Free energy of the general five-state clock model on the simple cubic lattice

The infinite simple cubic lattice has a site at each integer (x,y,z). Bonds join sites that differ by (1,0,0), (0,1,0) or (0,0,1). Each site has an arrow at 0 to 4 times 72°. δᵢⱼ is 1 for parallel arrows, aᵢⱼ is 1 for arrows 72° apart, and both are otherwise 0. The Boltzmann weight has a factor (6/5)^δᵢⱼ · (3/2)^aᵢⱼ for each bond. Z sums these weights on a box of N sites with free boundaries. Bound p = lim (ln Z)/N, which is −βf per site.

Bounds are rounded outwards (lower ones down, upper ones up). Gaps and percentages come from the printed numbers, unless stated otherwise.

The best product state found is uniform. By Gibbs–Bogoliubov, p is at least any state's entropy plus its mean log weight, here ln 5 + (3/5) ln(6/5) + (6/5) ln(3/2), so p ≥ 2.2053.

Order the sites by z, then y, then x, and write the weight as a product of one factor W per site, which depends on that site and on a few earlier ones, its shield. Summing over the last site turns its W into a number R(shield), and so on backwards, so each site multiplies Z by between min R and max R. Moving a positive factor from some sites in one W to their translates in another leaves p unchanged, and can make R more even. Site 0 is the origin, and its shield is the first k of 1, 2, … = (−1,0,0), (0,−1,0), (0,0,−1), (1,−1,0), (0,1,−1), (1,0,−1), (1,1,−1). Shield states are listed up to rotations and reflections of all the spins together.

With nothing moved, only the sites that interact with site 0 matter.
W = (6/5)^(δ₀₁ + δ₀₂ + δ₀₃) · (3/2)^(a₀₁ + a₀₂ + a₀₃), so R(000) = 216/125 + 2×27/8 + 2 = 5239/500, R(001) = R(010) = R(011) = 54/25 + 27/10 + 3/2 + 1 + 9/4 = 961/100, R(002) = R(020) = R(022) = 36/25 + 27/8 + 6/5 + 3/2 + 9/4 = 1953/200, and otherwise R = 93/10.
Hence 93/10 ≤ e^p ≤ 5239/500, and 2.230 ≤ p ≤ 2.350.

At k = 4, move factors from 1,2 to 0,4.
W = (6/5)^(δ₀₁ + δ₀₂ + δ₀₃) · (3/2)^(a₀₁ + a₀₂ + a₀₃) · (19/18)^(δ₀₄ − δ₁₂). The 63 sums run from R(0013) = 2.046 + 2.558 + 1.421 + 1 + 2.132 = 9.157 to R(0001) = 1.637 + 3.375 + 2×0.947 + 3.197 ≈ 10.10.
Hence, rounding outwards, 9.156 ≤ e^p ≤ 10.11, and 2.214 ≤ p ≤ 2.314.

Next, arbitrary moved factors are optimized for each side separately, the lower one by a local search. The upper bound is then the Markov entropy decomposition, which replaces the entropy per site by that of a site given its shield. Gaps are relative to Δ = p − 2.2054, the gain over uniformly random states, which is 0.0511 at the midpoint of the best bounds.
k | shield states | p ≥ | p ≤ | gap/Δ | time
3 | 13 | 2.230 | 2.350 | 235% | 0.08 s
4 | 63 | 2.234 | 2.296 | 121% | 0.1 s
5 | 313 | 2.239 | 2.293 | 106% | 0.2 s
6 | 1,563 | 2.248 | 2.266 | 35% | 1 s
7 | 7,813 | 2.249 | 2.264 | 29% | 18 s

Adding (1,0,−1) at k = 6 divides the gap by 3.0, while adding (0,1,−1) at k = 5 removes 13% of it. The Bethe approximation, 2.2548, is not excluded by the bounds. At k = 5, the upper bound is 2.350 with nothing moved, no better with one-site factors and 2.293 with pairs, as with all factors. Leaving one site that doesn't interact with site 0 out of the k = 5 shield raises the unrounded upper bound by these shares of Δ: (1,−1,0) 6.8%, (0,1,−1) 6.8%.

The local distribution that attains the k = 7 upper bound has, uncertified, ⟨δᵢⱼ⟩ = 0.184 and ⟨aᵢⱼ⟩ = 0.513, against 0.200 and 0.400 in the product state. With the weight (3/2)^(aᵢⱼ) changed to w^(aᵢⱼ), w = 5/4 gives p ≤ 2.005 and w = 9/5 gives p ≤ 2.573. As p is convex in ln w, with slope 3⟨aᵢⱼ⟩, chords to p ≥ 2.249 prove 0.44 ≤ ⟨aᵢⱼ⟩ ≤ 0.60, averaged over bonds.